Bosons at fillings 1, 3 and 10 of the lowest Landau level, with softened Coulomb repulsion and a contact force

Spinless bosons on the infinite plane are confined to the lowest Landau level, with ν particles per flux quantum. Lengths are in magnetic lengths. The Coulomb law is softened over a length 0.8. The pair potential is v(r) = 5 × 1/√(r² + 0.64), with transform v̂(k) = 5 × 2π exp(−0.8k)/k. A contact force adds the pseudopotential V₀ = 1. We bound ε, the least interaction energy per particle less the uniform mean field, in this projected model.

Bounds are rounded outwards: lower ones and their terms down, and upper ones (the trial states' energies) up. Gaps and percentages come from the printed numbers.

The guiding centres Rⱼ have a structure factor s = ⟨|Σⱼ exp(ik·Rⱼ)|²⟩/N ≥ 0, averaged over angles and without the mean density's peak. Write x = k² and [f] = ∫s f exp(−x/2) dx. A particle has on average aₘ = 2ν − 2(−1)ᵐ + [Lₘ] ≥ 0 partners of relative angular momentum m, with Laguerre's Lₘ(x). The statistics make aₘ = 0 for odd m. With U = 1 + v̂/(4π), ε = ε₀ + [U]/2, where ε₀ = −½∫U exp(−x/2) dx = −2.829, rounded down. Since s ≥ 0, any W ≤ U has [W] ≤ [U]. A certificate is a W whose moment the constraints bound from below. Interval arithmetic proves each inequality for all x > 0.

ν = 1.
W = −0.2L₁ + 0.03L₃ = −0.17 + 0.11x + 0.09x²/2 − 0.03x³/6 ≤ U

x | 0.5 | 1 | 2 | 4 | 7.4 | 10 | 15
U | 3.008 | 2.123 | 1.570 | 1.252 | 1.104 | 1.063 | 1.029
W | −0.104 | −0.020 | 0.190 | 0.670 | 1.082 | 0.430 | −5.270

So [W] = 0.34 + 0.34ν, and ε ≥ −2.829 + 0.340 = −2.489.

ν = 3. Use the same certificate.

So [W] = 0.34 + 0.34ν, and ε ≥ −2.829 + 0.680 = −2.149.

ν = 10. Use the same certificate.

So [W] = 0.34 + 0.34ν, and ε ≥ −2.829 + 1.870 = −0.959.

From above, a condensate with one vortex in each cell of area 2π has ε = νΣU(G²) exp(−G²/2), over nonzero reciprocal vectors. The triangular lattice's first shells, of six each, have G² = 4π/√3 times 1, 3 and 4, where U = 1.108, 1.013 and 1.006. The table sums all shells, unrounded.

State | ν = 1 | ν = 3 | ν = 10
triangular vortex lattice | 0.18 | 0.54 | 1.77
square vortex lattice | 0.21 | 0.62 | 2.04

Optimized lower bounds follow, first from the pair constraints up to a given m, and last with one group of them left out.

Constraints | ν = 1 | ν = 3 | ν = 10 | Time
s ≥ 0 alone | −2.83 | −2.83 | −2.83 | –
m ≤ 1 | −2.83 | −2.83 | −2.83 | 0.03 s
m ≤ 3 | −2.49 | −2.14 | −0.93 | 0.05 s
m ≤ 5 | −2.44 | −2.09 | −0.86 | 0.06 s
m ≤ 7 | −2.44 | −2.09 | −0.86 | 0.09 s
m ≤ 11 | −2.43 | −2.08 | −0.85 | 0.07 s
m ≤ 15 | −2.43 | −2.08 | −0.85 | 0.1 s
m ≤ 19 | −2.43 | −2.08 | −0.85 | 0.1 s
m ≤ 19 without the statistics' zeros | −2.83 | −2.83 | −2.83 | –
m ≤ 19 without aₘ ≥ 0 | −2.48 | −2.13 | −0.89 | –

With gaps relative to |ε₀|:
At ν = 1, −2.43 ≤ ε ≤ 0.18 (92%).
At ν = 3, −2.08 ≤ ε ≤ 0.54 (93%).
At ν = 10, −0.85 ≤ ε ≤ 1.77 (93%).

The first amplitudes at the relaxations' optima are uncertified, and 0 means under 0.0005.

m | 0 | 2 | 4 | 6
pseudopotential Vₘ | 3.97 | 1.58 | 1.19 | 0.985
ν = 1: aₘ with pair constraints | 0.72 | 7.38 | 0 | 4.36
in the best trial state | 2.32 | 6.13 | 0 | 8.57
ν = 3: aₘ with pair constraints | 5.35 | 19.71 | 0 | 20.59
in the best trial state | 6.96 | 18.39 | 0 | 25.71
ν = 10: aₘ with pair constraints | 21.58 | 62.65 | 0 | 80.25
in the best trial state | 23.19 | 61.31 | 0 | 85.71